Delsarte–Yudin and Cohn–Woo three-point bounds for 80 particles on the sphere S¹³ with the Yukawa repulsion exp(−1.2r)/r

N = 80 classical particles lie on the unit sphere in ℝ¹⁴, and r is the chord between two. The energy E sums exp(−1.2r)/r over all 3160 pairs, and E₀ is its minimum.

Bounds are rounded outwards (lower ones down, upper ones up). The percentages that pairs and triples leave or close come from the printed bounds.

Write exp(−1.2r)/r as f(t), with t = x·y = 1 − r²/2. The zonal polynomials of S¹³ are P₁ = t, P₂ = (14t² − 1)/13, P₃ = (16t³ − 3t)/13, P₄ = (96t⁴ − 32t² + 1)/65, … By the addition theorem, each structure factor S_k = 1 + (1/40) Σ_pairs P_k(t) is a sum of squares. For h = Σ c_k P_k,
E = 3200 c₀ − 40 h(1) + Σ_pairs (f − h) + 40 Σ_(k≥1) c_k S_k,
so E₀ ≥ 3200 c₀ − 40 h(1) if h ≤ f and c₁, c₂, … ≥ 0.

Where should h touch f? The uniform moments are ⟨t^j⟩ = 0, 1/14, 0, 3/224, … If S₁ to S_m vanished, a particle's 79 partners would have Σ t^j = 80⟨t^j⟩ − 1 = −1, 33/7, −1, 1/14, … up to j = m. Rule m, the Gauss or Radau quadrature for these sums, puts w partners at each root t of a polynomial. As f's derivatives are nonnegative, its Hermite interpolant there is an h ≤ f. Each has c_k ≥ 0, and proves E₀ ≥ 40 Σ w f. The last column is the rule's own 1 + Σ w P_(m+1)(t), which no real configuration can make negative. All entries are calculated from the unrounded t and w.
m | polynomial | t (w) | f(t) | lower bound | S_(m+1)
1 | 79t + 1 | −0.013 (79) | 0.1274 | 402.5 | −5.1
2 | (t + 1)(21t − 1) | −1 (4.55), 1/21 (74.45) | 0.04536, 0.1383 | 420.1 | −4.4
3 | 35t² + 7t − 2 | −0.359 (26.19), 0.159 (52.81) | 0.08387, 0.1627 | 431.475 | 0.59
At m = 4 the rule needs w = −0.86 at t = −1. Rule 3 has S₅ = 1.6, S₆ = 1.2, S₇ = 0.76, S₈ = 0.96, S₉ = 1.1, and nothing negative up to k = 16, so by duality those degrees add nothing.

For an explicit h of degree 3, round the nodes to −0.35, −0.35, 0.15, 0.15 (doubled where h is tangent). Calculated unrounded and shown to 6 decimals, f's divided differences are
order 0: 0.084718, 0.084718, 0.160426, 0.160426
order 1: 0.093246, 0.151416, 0.242018
order 2: 0.116339, 0.181203
order 3: 0.129728
h = 0.084718 + 0.093246(t + 0.35) + 0.116339(t + 0.35)² + 0.129728(t + 0.35)²(t − 0.15)
= 0.129222 + 0.176954t + 0.18769t² + 0.129728t³
= 0.142628 + 0.201278 P₁ + 0.174283 P₂ + 0.105404 P₃.
Here f − h = (t + 0.35)²(t − 0.15)² f⁽⁴⁾(ξ)/24 ≥ 0, h(1) = 0.62359 and E₀ ≥ 431.46.

Could real particles follow rule 3? Call its shells A, B. The polynomials ℓ_a = Σ ℓ_ak P_k that are 1 on shell a and 0 on the others are 0.307 − 1.9296 P₁, 0.693 + 1.9296 P₁. Sums of their products would be uniform averages, so a pair in shell c, at t, would carry 80 Σ ℓ_ak ℓ_bk P_k(t)/n_k − ℓ_a(1)δ_bc − ℓ_b(1)δ_ac triangles with the other sides a and b, where n_k = 1, 14 counts harmonics. The table uses the unrounded t and ℓ.
ab on c | Gram determinant | count
AA on A | 0.52 | 3.146
AB on A | 0.758 | 22.04
BB on A | 0.802 | 30.775
AA on B | 0.758 | 10.927
AB on B | 0.802 | 15.258
BB on B | 0.932 | 36.556
The counts aren't all integers. About one particle, each of its B partners would see others at azimuthal cosines −0.394 (×15.258), 0.137 (×36.556), so (from the unrounded values) their structure factors on S¹² would start 0, 0, 0.2, 0.86, 1.49, 1.04.

For three distinct particles x, y, z let u = x·y, v = x·z, p = y·z − uv and q = (1 − u²)(1 − v²). The zonal polynomials of the azimuths about x become Q₀ = 1, Q₁ = p, Q₂ = (13p² − q)/12, Q₃ = (5p³ − pq)/4, Q₄ = (85p⁴ − 30p²q + q²)/56, Q₅ = (323p⁵ − 170p³q + 15pq²)/168, … Averaged over triples, M_k[i, j] = 78⟨u^i v^j Q_k⟩ + ⟨u^(i+j) (1 − u²)^k⟩ is positive semidefinite, by the same addition theorem, and the Gram determinant requires q ≥ p². A semidefinite program adds this up to total degree D, and interval arithmetic verifies its bound.
D | moments | nearest shells t (w) with w > 0.06, uncertified | lower bound | seconds
6 | 22 | −0.36 (26.2), 0.16 (52.8) | no gain | 0.1
8 | 40 | −0.36 (26.2), 0.16 (52.8) | no gain | 0.3
10 | 66 | −0.36 (26.2), 0.16 (52.8) | no gain | 0.5
12 | 101 | −0.36 (26.2), 0.16 (52.8) | no gain | 1.1

The best of 570 numerical descents has, numerically, 50 kinds of site, with t from −0.586 to 0.299. Its verified energy gives 431.475 ≤ E₀ ≤ 431.960. Random positions average 458.75, so the correlation energy (the amount that the upper bound saves) is 26.79. Pairs alone leave 1.8% of the correlation energy. Triples close 0% of that at D = 6, 0% at D = 8, 0% at D = 10 and 0% at D = 12, leaving 1.8%.